Ising model on the bcc lattice, with J₁, W and h

The infinite bcc lattice consists of the integer points (x, y, z) with all three coordinates even or all odd, with metric R² = x² + y² + z². Each site has a spin σ = ±1, and H = Σ J σᵢσⱼ + Σ W σᵢσⱼσₖ − Σ h σᵢ, counting each pair once, with couplings labelled by symmetry class. W acts on every image of the triangle (0,0,0), (2,2,0), (1,1,1) (12 per site).

class | R² | example | pairs per site
1 | 3 | (0,0,0) to (1,1,1) | 4

Bound the ground-state energy per site, E₀, for (J₁, W, h) = (3, 1, 11), (3, 1, 54), (4, 1, 3) and (5, −3, 2).

With spatial averages M = ⟨σ⟩, C = ⟨σᵢσⱼ⟩ and T = ⟨σᵢσⱼσₖ⟩, the energy per site is E = 4J₁C₁ + 12WT − hM. An inequality that holds in every state of a small cluster can be averaged over all the cluster's symmetry images. That makes it a linear constraint on these moments in any configuration, periodic or not. Below, a, b, c, … are the values on a cluster's sites, in order, and brackets give the classes of their pairs. Each step adds a constraint that the last optimum violates, and minimizes E again. The steps were picked from a wider search, with the final certificate known.

For (3, 1, 11), E = −11M + 12C₁ + 12T. Term by term, E ≥ −35 at the moments (M, C₁, T) = (1, −1, −1).
On the pair a (0,0,0), b (1,1,1) [in class 1], L₁ = ⟨(1−a)(1−b)⟩ = 1 − 2M + C₁ ≥ 0. It was −2 at the last optimum; now linear programming gives E ≥ −24 at (0, −1, −1).
On the triangle a (0,0,0), b (2,2,0), c (1,1,1), add these lines, whose means follow the arrows:
  a + b → 2M
  ac + bc → 2C₁
  2abc → 2T
Over 2³ states the least sum is −2, so L₂ = 1 + M + C₁ + T ≥ 0. It was −1; now E ≥ −59/3 at (1/3, −1/3, −1).
On the tetrahedron a (2,0,0), b (0,2,0), c (1,1,1), d (0,0,2), add:
  −c → −M
  abc + acd + bcd → 3T
Over 2⁴ states the least sum is −2, so L₃ = 2 − M + 3T ≥ 0. It was −4/3; now E ≥ −83/5 at (1/5, −3/5, −3/5).
On a (1,1,−1), b (0,0,0), c (2,0,0), d (0,2,0), e (1,1,1), add:
  −3(a + e) → −6M
  2(ac + ad + ce + de) → 8C₁
  4ae − 2(bc + bd) → 0, in a further class 2, with R² = 4
  3(acd + cde) → 6T
Over 2⁵ states the least sum is −8, so L₄ = 4 − 3M + 4C₁ + 3T ≥ 0. It was −4/5; now E ≥ −43/3 at (1/3, −1/3, −5/9).
The certificate is E + 43/3 = (2/3)L₁ + (7/6)L₃ + (17/6)L₄, in which no term is negative. From above, a search of periodic cells suggests σ = −1 only where z ≡ 0 mod 3 (3-site cell, C11b order). Per cell 8 of 12 pairs are antiparallel, which matches the optimum, so E₀ = −43/3.
Relative to the ordering energy (a uniformly random configuration’s energy minus this one’s), 43/3, the gap went 144%, 67%, 37%, 16%, 0, and dropping one constraint reopens it to 4.7% (L₁), 13% (L₃) or 16% (L₄). For general couplings the multipliers are (2h − 4J₁ − 8W)/3 on L₁, (20W + h − 8J₁)/6 on L₃ and (8J₁ + 4W − h)/6 on L₄. Varying h alone, the proof holds for 10 ≤ h ≤ 28.

For (3, 1, 54), E = −54M + 12C₁ + 12T. With L₁ to L₄, E ≥ −46 at (1, 1, −1/3).
On the sites of L₂, add:
  −(a + b) → −2M
  −(ac + bc) → −2C₁
  2abc → 2T
Over 2³ states the least sum is −2, so L₅ = 1 − M − C₁ + T ≥ 0. It was −4/3; now E ≥ −33 at (1/2, 0, −1/2).
On the centred tetrahedron a (0,0,0), b (2,2,0), c (1,1,1), d (2,0,2), e (0,2,2), add:
  −(a + b + d + e) − 4c → −8M
  −(ac + bc + cd + ce) → −4C₁
  2(abc + acd + ace + bcd + bce + cde) → 12T
Over 2⁵ states the least sum is −8, so L₆ = 2 − 2M − C₁ + 3T ≥ 0. It was −1/2; now E ≥ −162/5 at (3/5, 1/5, −1/5).
The certificate is E + 162/5 = (108/5)L₁ + (42/5)L₅ + (6/5)L₆. Take σ = −1 only where 2x + z ≡ 0 mod 5 (5-site cell). Per cell 8 of 20 pairs are antiparallel, which matches the optimum, so E₀ = −162/5.
Relative to the ordering energy, 162/5, the gap went 42%, 1.9%, 0, and dropping one constraint reopens it to 77% (L₁), 17% (L₅) or 1.9% (L₆). The simpler choice of σ = +1 everywhere has moments (1, 1, 1), so the certificate's nonzero term is L₆ = 2, and it lies (6/5)·2 = 12/5 above the lower bound.

For (4, 1, 3), E = −3M + 16C₁ + 12T. With L₁ to L₆, E ≥ −16 at (0, −1, 0).
The certificate is E + 16 = (9/4)L₁ + (27/4)L₂ + (7/4)L₄. Take σ = −1 only where x ≡ 0 mod 2 (2-site cell, B2 order). Per cell 8 of 8 pairs are antiparallel, which matches the optimum, so E₀ = −16.
Relative to the ordering energy, 16, dropping one constraint reopens the gap to 56% (L₂) or 8.8% (L₄). Dropping just L₁ costs nothing. As M = (1/4)L₁ + (3/4)L₂ − (1/4)L₄, any configuration within ε of E₀ has −(1/7)ε ≤ M ≤ (1/9)ε.

For (5, −3, 2), E = −2M + 20C₁ − 36T. With L₁ to L₆, E ≥ −56 at (0, −1, 1).
On the sites of L₂, add:
  −(a + b) → −2M
  ac + bc → 2C₁
  −2abc → −2T
Over 2³ states the least sum is −2, so L₇ = 1 − M + C₁ − T ≥ 0. It was −1; now E ≥ −54 at (−1, −1, 1).
On the sites of L₁, L₈ = ⟨(1+a)(1+b)⟩ = 1 + 2M + C₁ ≥ 0. It was −2; now E ≥ −42 at (−1/3, −1/3, 1).
On the sites of L₃, add:
  c → M
  −(abc + acd + bcd) → −3T
Over 2⁴ states the least sum is −2, so L₉ = 2 + M − 3T ≥ 0. It was −4/3; now E ≥ −166/5 at (−1/5, −3/5, 3/5).
On a (1,1,−1), b (0,0,0), c (2,0,0), d (0,2,0), e (1,−1,1), f (−1,1,1), add:
  −2a → −2M
  be + bf + ce + df → 4C₁
  −(abe + abf + ace + adf) − 2acd → −6T
Over 2⁶ states the least sum is −4, so L₁₀ = 2 − M + 2C₁ − 3T ≥ 0. It was −4/5; now E ≥ −26 at (−1/3, −1/3, 5/9).
The certificate is E + 26 = 2L₈ + 3L₉ + 9L₁₀. Take σ = +1 only where z ≡ 0 mod 3 (3-site cell, C11b order). Per cell 8 of 12 pairs are antiparallel, which matches the optimum, so E₀ = −26.
Relative to the ordering energy, 26, the gap went 115%, 108%, 62%, 28%, 0, and dropping one constraint reopens it to 8.8% (L₈), 18% (L₉) or 28% (L₁₀). For general couplings the multipliers are (4J₁ + 4W − h)/3 on L₈, (−8J₁ − 20W − h)/6 on L₉ and (8J₁ − 4W + h)/6 on L₁₀. Varying h alone, the proof holds for −52 ≤ h ≤ 8. Above 8 the structure is beaten by σ = +1 everywhere, with moments (1, 1, 1).

The searches whose results were kept took 1 s.